3-state Potts model on the bcc lattice, with J₁, J₂, J₄ and J₅

The infinite bcc lattice consists of the integer points (x, y, z) with all three coordinates even or all odd, with metric R² = x² + y² + z². Each site has one of 3 colours s, and H = Σ J δ(sᵢ, sⱼ), counting each pair once, with couplings labelled by symmetry class.

class | R² | example | pairs per site
1 | 3 | (0,0,0) to (1,1,1) | 4
2 | 4 | (0,0,0) to (2,0,0) | 3
4 | 11 | (0,0,0) to (3,1,1) | 12
5 | 12 | (0,0,0) to (2,2,2) | 4

Bound the ground-state energy per site, E₀, for (J₁, J₂, J₄, J₅) = (−2, 1, −1, 2), (6, 5, 1, 1), (3, −1, 1, 1), (5, 4, −1, −1), (3, 3, 2, −1) and (6, 1, −2, 1).

With spatial averages P = ⟨δ(sᵢ, sⱼ)⟩, the energy per site is E = 4J₁P₁ + 3J₂P₂ + 12J₄P₄ + 4J₅P₅. An inequality that holds in every state of a small cluster can be averaged over all the cluster's symmetry images. That makes it a linear constraint on these moments in any configuration, periodic or not. Below, a, b, c, … are the values on a cluster's sites, in order, and brackets give the classes of their pairs. Each step adds a constraint that the last optimum violates, and minimizes E again. The steps were picked from a wider search, with the final certificate known.

For (−2, 1, −1, 2), E = −8P₁ + 3P₂ − 12P₄ + 8P₅. Term by term, E ≥ −20 at the moments (P₁, P₂, P₄, P₅) = (1, 0, 1, 0).
On the triangle a (1,3,−1), b (0,0,0), c (3,1,1) [ab, bc in class 4; ac in 5], weights 1, −1, 1 give ⟨Σ N²⟩ = 3 − 4P₄ + 2P₅ ≥ 1, or L₁ = 1 − 2P₄ + P₅ ≥ 0. Here N is the total weight of the sites of one colour, and 3 integers with a given sum have the least Σ N² when as equal as possible. It was −1 at the last optimum; now linear programming gives E ≥ −14 at (1, 0, 1/2, 0).
On the straight row a (0,0,0), b (1,1,1), c (2,2,2) [ab, bc in 1; ac in 5], weights 1, −1, 1 give ⟨Σ N²⟩ = 3 − 4P₁ + 2P₅ ≥ 1, or L₂ = 1 − 2P₁ + P₅ ≥ 0. It was −1; now E ≥ −12 at (1, 0, 1, 1).
On (0,0,0), (0,2,0), (3,1,1) [ab in 2; ac, bc in 4], weights 1, 1, −1 give ⟨Σ N²⟩ = 3 + 2P₂ − 4P₄ ≥ 1, or L₃ = 1 + P₂ − 2P₄ ≥ 0. It was −1; now E ≥ −10 at (1/2, 0, 1/2, 0).
The certificate is E + 10 = 4L₁ + 4L₂ + 2L₃ + P₂, in which no term is negative. From above, a search of periodic cells suggests colour 1 where x + y + z ≡ 0, 1 mod 4; otherwise colour 2 (4-site cell). Per cell 8 of 16, 0 of 12, 24 of 48 and 0 of 16 pairs are alike, which matches the optimum, so E₀ = −10.
Relative to the ordering energy (a uniformly random configuration’s energy minus this one’s), −3 + 10 = 7, the gap went 143%, 57%, 29%, 0, and dropping one constraint reopens it to 43% (L₁), 57% (L₂) or 29% (L₃). For general couplings the multipliers are 2J₁ + 4J₅ on L₁, −2J₁ on L₂, −2J₁ − 6J₄ − 4J₅ on L₃ and 2J₁ + 3J₂ + 6J₄ + 4J₅ on P₂. Varying J₄ alone, the proof holds for −7/6 ≤ J₄ ≤ −2/3. Below −7/6 the structure is beaten by colour 1 everywhere, with moments (1, 1, 1, 1).

For (6, 5, 1, 1), E = 24P₁ + 15P₂ + 12P₄ + 4P₅. With L₁ to L₃, E ≥ 0 at (0, 0, 0, 0).
On the tetrahedron a (0,0,0), b (2,0,0), c (1,−1,1), d (1,1,1) [ac, ad, bc, bd in 1; ab, cd in 2], unit weights give ⟨Σ N²⟩ = 4 + 8P₁ + 4P₂ ≥ 4+1+1, or L₄ = −1 + 4P₁ + 2P₂ ≥ 0. It was −1; now E ≥ 6 at (1/4, 0, 0, 0).
On the tetrahedron a (3,1,−1), b (0,0,0), c (0,2,0), d (3,1,1) [ad, bc in 2; ab, ac, bd, cd in 4], unit weights give ⟨Σ N²⟩ = 4 + 4P₂ + 8P₄ ≥ 4+1+1, or L₅ = −1 + 2P₂ + 4P₄ ≥ 0. It was −1; now E ≥ 15/2 at (0, 1/2, 0, 0).
On a (−1,−1,−1), b (0,0,0), c (2,0,0), d (1,1,1) [ab, bd, cd in 1; bc in 2; ac in 4; ad in 5], unit weights give ⟨Σ N²⟩ = 4 + 6P₁ + 2P₂ + 2P₄ + 2P₅ ≥ 4+1+1, or L₆ = −1 + 3P₁ + P₂ + P₄ + P₅ ≥ 0. It was −1/2; now E ≥ 9 at (1/4, 0, 1/4, 0).
The certificate is E − 9 = (15/4)L₄ + (9/4)L₅ + 3L₆ + P₅. Take colour 1 where x + y + z ≡ 0 mod 4; colour 2 for 3; otherwise colour 3 (4-site cell). Per cell 4 of 16, 0 of 12, 12 of 48 and 0 of 16 pairs are alike, which matches the optimum, so E₀ = 9.
Relative to the ordering energy, 55/3 − 9 = 28/3, the gap went 96%, 32%, 16%, 0, and dropping one constraint reopens it to 32% (L₄), 21% (L₅) or 16% (L₆). In this structure (0,0,2) and its periodic copies can each change at no cost, and no two share a term, so the residual entropy is at least (1/4) ln 2 per site.

For (3, −1, 1, 1), E = 12P₁ − 3P₂ + 12P₄ + 4P₅. With L₁ to L₆, E ≥ −3 at (0, 1, 0, 0).
On the tetrahedron a (1,1,−1), b (0,2,0), c (−1,−1,1), d (2,0,2) [ab in 1; ad, bc, cd in 4; ac, bd in 5], unit weights give ⟨Σ N²⟩ = 4 + 2P₁ + 6P₄ + 4P₅ ≥ 4+1+1, or L₇ = −1 + P₁ + 3P₄ + 2P₅ ≥ 0. It was −1; now E ≥ −1 at (0, 1, 0, 1/2).
On the tetrahedron a (2,2,0), b (2,0,0), c (0,0,0), d (0,0,2) [ab, bc, cd in 2; da in 5], one of a = b, b = c, c = d, d ≠ a must fail. Their failure rates obey 3(1 − P₂) + (P₅) ≥ 1, or L₈ = 2 − 3P₂ + P₅ ≥ 0. It was −1/2; now E ≥ −1/2 at (0, 5/6, 0, 1/2).
The certificate is E + 1/2 = (3/2)L₇ + L₈ + (21/2)P₁ + (15/2)P₄. Take colour 1 where z ≡ 0 mod 4; colour 2 for 2; otherwise colour 3 (4-site cell). Per cell 0 of 16, 10 of 12, 0 of 48 and 8 of 16 pairs are alike, which matches the optimum, so E₀ = −1/2.
Relative to the ordering energy, 25/3 + 1/2 = 53/6, the gap went 28%, 5.7%, 0, and dropping one constraint reopens it to 8.5% (L₇) or 5.7% (L₈). The simpler choice of colour 1 where x ≡ 0 mod 2; otherwise colour 2 (2-site cell) has moments (0, 1, 0, 1), so the certificate's nonzero term is L₇ = 1, and it lies (3/2)·1 = 3/2 above the lower bound.

For (5, 4, −1, −1), E = 20P₁ + 12P₂ − 12P₄ − 4P₅. With L₁ to L₈, E ≥ −7 at (0, 1/2, 3/4, 1).
On (−2,0,0), (1,1,1), (0,2,2) [bc in 1; ab in 4; ac in 5], weights −1, 1, 1 give ⟨Σ N²⟩ = 3 + 2P₁ − 2P₄ − 2P₅ ≥ 1, or L₉ = 1 + P₁ − P₄ − P₅ ≥ 0. It was −3/4; now E ≥ −4 at (1/16, 3/8, 11/16, 3/8).
On a (0,0,0), b (2,2,0), c (3,1,1), d (1,3,1), e (0,0,2) [bc, bd in 1; ae in 2; ab, cd in a further class 3, with R² = 8; ac, ad, ce, de in 4; be in 5], weights −1, 1, 1, 1, −1 give ⟨Σ N²⟩ = 5 + 4P₁ + 2P₂ − 8P₄ − 2P₅ ≥ 1, or L₁₀ = 2 + 2P₁ + P₂ − 4P₄ − P₅ ≥ 0. It was −5/8; now E ≥ −10/3 at (1/4, 0, 5/12, 5/6).
On a (0,0,0), b (2,0,0), c (0,2,0), d (0,0,2), e (2,2,2) [ab, ac, ad in 2; bc, bd, be, cd, ce, de in 3; ae in 5], weights 2, 1, 1, 1, −1 give ⟨Σ N²⟩ = 8 + 12P₂ − 4P₅ ≥ 4+1+1, or L₁₁ = 1 + 6P₂ − 2P₅ ≥ 0. It was −2/3; now E ≥ −34/11 at (9/44, 1/11, 19/44, 17/22).
On a (0,0,0), b (2,0,0), c (0,2,0), d (2,2,0), e (1,1,1), f (1,1,3) [ae, be, ce, de in 1; ab, ac, bd, cd, ef in 2; ad, bc in 3; af, bf, cf, df in 4], weights 1, 1, 1, 1, 1, −1 give ⟨Σ N²⟩ = 6 + 8P₁ + 6P₂ − 8P₄ + 4P₃ ≥ 4+1+1, or 4P₁ + 3P₂ − 4P₄ + 2P₃ ≥ 0. On a (0,0,0), b (2,2,0), c (1,−1,1), d (−1,1,1), e (0,0,2), f (2,2,2) [ac, ad, ce, de in 1; ae, bf in 2; ab, cd, ef in 3; bc, bd, cf, df in 4; af, be in 5], weights 1, −1, 1, 1, 1, −1 give ⟨Σ N²⟩ = 6 + 8P₁ + 4P₂ − 8P₄ − 4P₅ − 2P₃ ≥ 1+1, or 2 + 4P₁ + 2P₂ − 4P₄ − 2P₅ − P₃ ≥ 0. Adding these two with weights 1 and 2 cancels P₃ and leaves L₁₂ = 4 + 12P₁ + 7P₂ − 12P₄ − 4P₅ ≥ 0. It was −13/11; now E ≥ −2 at (1/4, 0, 1/2, 1/4).
The certificate is E + 2 = 2L₄ + L₁₂ + P₂. Take colour 1 where x + y + z ≡ 0 mod 3; colour 2 for 1; otherwise colour 3 (3-site cell). Per cell 3 of 12, 0 of 9, 18 of 36 and 3 of 12 pairs are alike, which matches the optimum, so E₀ = −2.
Relative to the ordering energy, 16/3 + 2 = 22/3, the gap went 68%, 27%, 18%, 15%, 0, and dropping one constraint reopens it to 18% (L₄) or 15% (L₁₂). For general couplings the multipliers are 6J₅ − 6J₄ on L₃, J₁ + 3J₅ on L₄, −J₅ on L₁₂ and 3J₂ + 6J₄ − 2J₁ − 5J₅ on P₂. Varying J₂ alone, the proof holds for J₂ ≥ 11/3.

For (3, 3, 2, −1), E = 12P₁ + 9P₂ + 24P₄ − 4P₅. With L₁ to L₁₂, E ≥ 1/2 at (0, 1/2, 0, 1).
On a (0,0,0), b (2,0,0), c (0,2,0), d (3,1,1), e (1,3,1), f (0,0,2), g (2,2,2), k (1,1,3) [bd, ce, dg, eg, fk, gk in 1; ab, ac, af in 2; bc, bf, bg, cf, cg, de, dk, ek, fg in 3; ad, ae, ak, be, bk, cd, ck, df, ef in 4; ag in 5], weights 3, 1, 1, 1, 1, 1, −2, 1 give ⟨Σ N²⟩ = 19 − 6P₁ + 18P₂ + 30P₄ − 12P₅ ≥ 9+4+4, or L₁₃ = 1 − 3P₁ + 9P₂ + 15P₄ − 6P₅ ≥ 0. It was −1/2; now E ≥ 5/6 at (0, 1/2, 0, 11/12).
On a (2,0,0), b (0,2,0), c (2,2,0), d (1,−1,1), e (−1,1,1), f (1,1,1), g (0,0,2), with [ab] for δ(a, b), add these lines, whose means follow the arrows:
  2([ad] + [af] + [be] + [bf] + [cf]) − ([dg] + [eg]) → 8P₁
  2([ac] + [bc]) + [df] + [ef] → 6P₂
  3([cd] + [ce]) + 2([ae] + [bd]) → 10P₄
  −2[cg] → −2P₅
  [ab] + [de] − ([ag] + [bg]) → 0, in class 3
Over 3⁷ states the least sum is 2, so L₁₄ = −1 + 4P₁ + 3P₂ + 5P₄ − P₅ ≥ 0. It was −5/12; now E ≥ 2 at (0, 2/3, 0, 1).
The certificate is E − 2 = 3L₁₄ + 9P₄ + (1 − P₅). Take colour 1 at (0,0,0); colour 2 at (0,0,2); otherwise colour 3, with periods (0,2,0), (2,0,2), (2,0,−2) (4-site cell). Per cell 0 of 16, 8 of 12, 0 of 48 and 16 of 16 pairs are alike, which matches the optimum, so E₀ = 2.
Relative to the ordering energy, 41/3 − 2 = 35/3, the gap went 13%, 10%, 0, and dropping one constraint reopens it to 10% (L₁₄). The simpler choice of colour 1 where x ≡ 0 mod 2; otherwise colour 2 (2-site cell) has moments (0, 1, 0, 1), so the certificate's nonzero term is L₁₄ = 1, and it lies 3·1 = 3 above the lower bound.

For (6, 1, −2, 1), E = 24P₁ + 3P₂ − 24P₄ + 4P₅. With L₁ to L₁₄, E ≥ −130/11 at (0, 6/11, 13/22, 2/11).
On (−2,0,0), (0,0,0), (1,1,1) [bc in 1; ab in 2; ac in 4], weights −1, 1, 1 give ⟨Σ N²⟩ = 3 + 2P₁ − 2P₂ − 2P₄ ≥ 1, or L₁₅ = 1 + P₁ − P₂ − P₄ ≥ 0. It was −3/22; now E ≥ −348/31 at (3/124, 14/31, 71/124, 9/62).
On a (1,1,−1), b (−2,0,0), c (0,0,0), d (1,−1,1), e (0,2,2) [ac, cd in 1; bc in 2; ad, ce in 3; ab, ae, bd, de in 4; be in 5], weights 1, −1, 1, 1, −1 give ⟨Σ N²⟩ = 5 + 4P₁ − 2P₂ − 8P₄ + 2P₅ ≥ 1, or L₁₆ = 2 + 2P₁ − P₂ − 4P₄ + P₅ ≥ 0. It was −17/31; now E ≥ −26/3 at (13/84, 4/21, 47/84, 5/42).
On a (−1,1,−1), b (1,1,−1), c (0,0,0), d (2,0,0), e (0,2,0), f (2,2,0), g (−1,1,1), k (1,1,1), add:
  2([bc] + [be] + [ck] + [ek]) + [ac] + [ae] + [bd] + [bf] + [cg] + [dk] + [eg] + [fk] → 16P₁
  2([bk] + [ce]) + [ag] + [df] → 6P₂
  −([ad] + [af] + [dg] + [fg]) → −4P₄
Over 3⁸ states the least sum is 2, so L₁₇ = −1 + 8P₁ + 3P₂ − 2P₄ ≥ 0. It was −13/42; now E ≥ −546/67 at (13/67, 14/67, 79/134, 12/67).
On (0,0,0), (4,0,0) [in a further class 6, with R² = 16], unit weights give ⟨Σ N²⟩ = 2 + 2P₆ ≥ 1+1, or P₆ ≥ 0. On a (1,1,−1), b (−2,0,0), c (0,0,0), d (−2,2,0), e (0,2,0), f (1,1,1) [ac, ae, cf, ef in 1; af, bc, bd, ce, de in 2; be, cd in 3; ab, ad, bf, df in 4], weights 1, −1, 1, −1, 1, 1 give ⟨Σ N²⟩ = 6 + 8P₁ + 2P₂ − 8P₄ − 4P₃ ≥ 1+1, or 2 + 4P₁ + P₂ − 4P₄ − 2P₃ ≥ 0. On a (1,1,−1), b (0,0,0), c (2,0,0), d (0,2,0), e (2,2,0), f (1,1,1), g (1,1,3) [ab, ac, ad, ae, bf, cf, df, ef in 1; af, bc, bd, ce, de, fg in 2; be, cd in 3; bg, cg, dg, eg in 4; ag in 6], weights 1, 1, 1, 1, 1, 1, −1 give ⟨Σ N²⟩ = 7 + 16P₁ + 8P₂ − 8P₄ + 4P₃ − 2P₆ ≥ 4+4+1, or −1 + 8P₁ + 4P₂ − 4P₄ + 2P₃ − P₆ ≥ 0. Adding these three cancels P₃ and P₆ and leaves L₁₈ = 1 + 12P₁ + 5P₂ − 8P₄ ≥ 0. It was −23/67; now E ≥ −149/19 at (3/19, 5/19, 10/19, 1/19).
On a (1,−1,−1), b (1,1,−1), c (0,0,0), d (2,0,0), e (0,2,0), f (2,2,0), g (1,−1,1), k (1,1,1), l (0,0,2), m (2,0,2), add:
  5([ek] + [fk] + [kl] + [km]) + 4([ck] + [dk]) + 3([bc] + [bd] + [cg] + [dg]) + 2([be] + [bf] + [gl] + [gm]) + [ac] + [ad] → 50P₁
  5([ef] + [lm]) + 3[cd] + 2([bk] + [gk]) + [ab] + [ag] → 19P₂
  −2([bl] + [bm] + [eg] + [fg]) − 5([ae] + [af] + [al] + [am]) → −28P₄
  3([em] + [fl]) → 6P₅
  3([el] + [fm]) − [bg] − 5[ak] → 0, in class 3
Over 3¹⁰ states the least sum is 0, so L₁₉ = 50P₁ + 19P₂ − 28P₄ + 6P₅ ≥ 0. It was −29/19; now E ≥ −877/113 at (25/226, 45/113, 61/113, 38/113).
The certificate is E + 877/113 = (416/113)L₁₆ + (52/113)L₁₇ + (97/113)L₁₈ + (6/113)L₁₉. Take colour 1 where x − 4y + z ≡ 0, 2 mod 12; colour 2 for 8, 10; otherwise colour 3 (6-site cell). Per cell 3 of 24, 6 of 18, 36 of 72 and 6 of 24 pairs are alike, and the moments are (1/8, 1/3, 1/2, 1/4), so −877/113 ≤ E₀ ≤ −7. The gap, (416/113)·(1/6) + (97/113)·(1/6) + (6/113)·(1/12) = 86/113, comes from L₁₆ = 1/6, L₁₈ = 1/6 and L₁₉ = 1/12. The search did not close it.
Relative to the ordering energy, 7/3 + 7 = 28/3, the gap went 52%, 45%, 18%, 12%, 9.0%, 8.2%, and dropping one constraint widens it to 26% (L₁₆), 9.3% (L₁₇), 8.8% (L₁₈) or 9.0% (L₁₉). The simpler choice of colour 1 where z ≡ 0 mod 3; colour 2 for 1; otherwise colour 3 (3-site cell) has moments (0, 2/3, 1/3, 0), so the certificate's nonzero terms are L₁₇ = 1/3, L₁₈ = 5/3 and L₁₉ = 10/3, and it lies (52/113)·(1/3) + (97/113)·(5/3) + (6/113)·(10/3) = 199/113 above the lower bound.

The searches whose results were kept took 2 s.